Weighted clusters for the spin-1/2 Heisenberg model on a bond-depleted square lattice, J = (0.2, 1, 1, 0.6)

Spins 1/2 sit on an infinite square lattice with 3/10 of its bonds removed. Its 2D cell has five sites (A1, A2, B1, B2, C), and A1(1,0) is A1 shifted by (1,0) cells. Each cell's seven bonds form four symmetry classes:
class 1, J₁ = 0.2: A1–A1(1,0), A2–A2(1,0) (making chains)
class 2, J₂ = 1: A1–B1, A2–B2(0,1) (making dimers)
class 3, J₃ = 1: A1–C, A2–C (making three-site paths)
class 4, J₄ = 0.6: B1–B2 (making dimers)
H = Σ J Sᵢ·Sⱼ counts each bond once, with ħ = 1. Bound the ground-state energy per site, e.

Bounds are rounded outwards (lower ones down, upper ones up). Gaps and percentages come from the printed numbers.

Let c₁, c₂, c₃, c₄ be the means of ⟨S·S⟩ over each class. Then e = 0.08 c₁ + 0.4 c₂ + 0.4 c₃ + 0.12 c₄. Adding angular momenta shows c₂ + c₃ ≥ −1 on a two-arm star (A1, B1, C), c₂ + c₄ ≥ −1 on a two-arm star (B1, A1, B2), 2c₃ ≥ −1 on a two-arm star (C, A1, A2) and c₁ + c₂ + c₃ ≥ −5/4 on a three-arm star (A1, B1, C, A1(1,0)). Multiplying by 0.2, 0.12, 0.06 and 0.08 and summing gives e ≥ −0.4800.

Any state bounds e from above. These repeat a unit along the given cell vectors, perhaps with commuting or disjoint gates on top, so that interval arithmetic can evaluate them on the infinite lattice.
optimized unit | repeated by | e ≤
ten unentangled spins | (2,0) (1,−1) | −0.25 + 10⁻⁶
ten spins with 14 commuting gates exp(−iθSᶻSᶻ), one a bond, in local axes | (2,0) (1,−1) | −0.3886
one 10-site cluster | (2,0) (1,−1) | −0.4067
two 10-site clusters joined by three 4-site gates | (4,0) (1,1) | −0.4120

For Anderson's cluster bound, spread one cell's total couplings, 0.4 for c₁, 2 for c₂, 2 for c₃ and 0.6 for c₄, over the matching terms in a cluster, to make an operator W. Averaged over its symmetry copies, ⟨W⟩ = 5e in the ground state, so e ≥ λ/5 for its lowest eigenvalue λ. The weights can be tuned, and other terms added with weights that cancel over equivalent places, since neither changes that average. These are five of 38 clusters tried with tuned weights, each the best trade-off of bound and simplicity in its size range, except III, picked as a weaker contrast:
I, a class-3 bond with its four neighbours and two further sites: A1, C, A2, B1, B2, B2(0,1), A1(1,0), A1(−1,0)
II, a class-3 bond with its four neighbours and four further sites: A1, C, A2, B1, B2, B2(0,1), A1(1,0), A1(−1,0), A2(1,0), A2(−1,0)
III, a class-4 bond with its two neighbours and six further sites: B1, B2, A1, A2(0,−1), C, C(0,−1), A1(1,0), A1(−1,0), A2(1,−1), A2(−1,−1)
IV, C with its two neighbours and ten further sites: C, A1, A2, B1, B2(0,1), B2, B1(0,1), A1(0,1), A2(0,−1), A1(1,0), A1(−1,0), A2(1,0), A2(−1,0)
V, C with its two neighbours and twelve further sites: C, A1, A2, B1, B2(0,1), A1(1,0), A1(−1,0), A2(1,0), A2(−1,0), C(1,0), C(−1,0), B2, B1(0,1), A1(0,1), A2(0,−1)

The table has certified lower bounds on e, with the number of free weights in brackets. The gap is from a row's best bound to the best trial state's energy, relative to that energy's magnitude, 0.4120.
cluster | sites | bonds by class | equal weights | tuned weights | added pair terms | added four-site terms | gap | seconds
I | 8 | 2+2+2+1 | −0.4529 | −0.4395 (2) | −0.4394 (4) | −0.4394 (10) | 6.7% | 0.2
II | 10 | 4+2+2+1 | −0.4506 | −0.4389 (3) | −0.4374 (11) | −0.4374 (106) | 6.2% | 1
III | 10 | 4+2+2+1 | −0.4562 | none free | −0.4557 (1) | none free | 11% | 0.1
IV | 13 | 4+4+2+2 | −0.4508 | −0.4258 (1) | −0.4253 (3) | not run | 3.2% | 0.9
V | 15 | 4+4+6+2 | −0.4691 | −0.4256 (2) | −0.4248 (5) | not run | 3.1% | 10
On V, tuned weights close 76% of the gap from −0.4691 and added pair terms 1.4%. The 8 sites of I beat the 10 of III by 0.0163.

Number the sites of IV from 1 to 13. Each row's terms share its weight evenly.
for | terms | equal weight | mean in a ground state of that W | tuned weight
c₁ | 2–10, 2–11, 3–12, 3–13 | 0.4 | −0.154 | 0.4
c₂ | 2–4, 3–5 | 1 | −0.436 | 1.8
c₂ | 6–9, 7–8 | 1 | −0.698 | 0.2
c₃ | 1–2, 1–3 | 2 | −0.467 | 2
c₄ | 4–6, 5–7 | 0.6 | −0.208 | 0.6
Equal weights let c₂ be −0.698 on 6–9 but −0.436 on the equivalent 2–4. Tuning gives these two terms the weights 0.10 and 0.90, and both means become −0.502 in a mixture of the tuned W's lowest states. For total Sᶻ = 1/2, 3/2, 5/2, 7/2, 9/2, W's lowest levels are −2.1290, −2.1290, −2.1290, −1.9939, −1.7301, and no other sector goes below the least of them. With these rounded weights, interval Cholesky factorization proves W ≥ −2.1290, so e ≥ −0.4258.

That optimum still tells apart operators that the lattice makes equivalent. Added terms equalize the set below, the best of up to four tried, using one of the two further free weights.
added terms | mean beforehand | weight
S·S on 2–3 | 0.173 | −0.029
S·S on 10–12, 11–13 | 0.249 | 0.029
The five earlier weights are now 0.4, 1.768, 0.232, 2, 0.6. With this rounding, W ≥ −2.1265, so e ≥ −0.4253, a gain of 0.0005.

The best lower bound is the table's entry for V with added pair terms, whose certificate isn't printed. So −0.4248 ≤ e ≤ −0.4120, which is 0.1620 to 0.1748 below the unentangled state's −0.25. Quantum Monte Carlo on 900 sites at temperature 1/40 gives an uncertified −0.4157 ± 0.0001, 71% of the way from the lower bound to the upper.
uncertified mean | optimum of cluster V | best trial state | difference × coefficient in e
c₁ | −0.1074 | −0.0524 | 0.0044
c₂ | −0.5033 | −0.5069 | −0.0014
c₃ | −0.4274 | −0.4174 | 0.0040
c₄ | −0.3659 | −0.3184 | 0.0057
The last column adds up to 0.0127, which differs from cluster V's gap of 0.0128 owing to rounding.

Retuning cluster IV, without added terms, at other values of J₁ gives these bounds, beside its uncertified means:
J₁ | e ≥ | c₁ | c₂ | c₃ | c₄
−0.4 | −0.4368 | 0.15 | −0.50 | −0.42 | −0.36
−0.2 | −0.4263 | 0.11 | −0.51 | −0.43 | −0.36
0 | −0.4191 | 0.01 | −0.51 | −0.43 | −0.36
0.4 | −0.4384 | −0.19 | −0.48 | −0.42 | −0.38
0.6 | −0.4555 | −0.24 | −0.46 | −0.42 | −0.41
1 | −0.4999 | −0.31 | −0.41 | −0.40 | −0.45
Used as a trial state at another J₁, the original ground state has energy e + (0.4 c₁)(J₁ − 0.2), which can't be below that row's bound. Since e ≤ −0.4120, J₁ = 0.6 gives c₁ ≥ (−0.4555 + 0.4120)/0.16 ≥ −0.272 and J₁ = 0 gives c₁ ≤ (−0.4191 + 0.4120)/(−0.08) ≤ 0.089.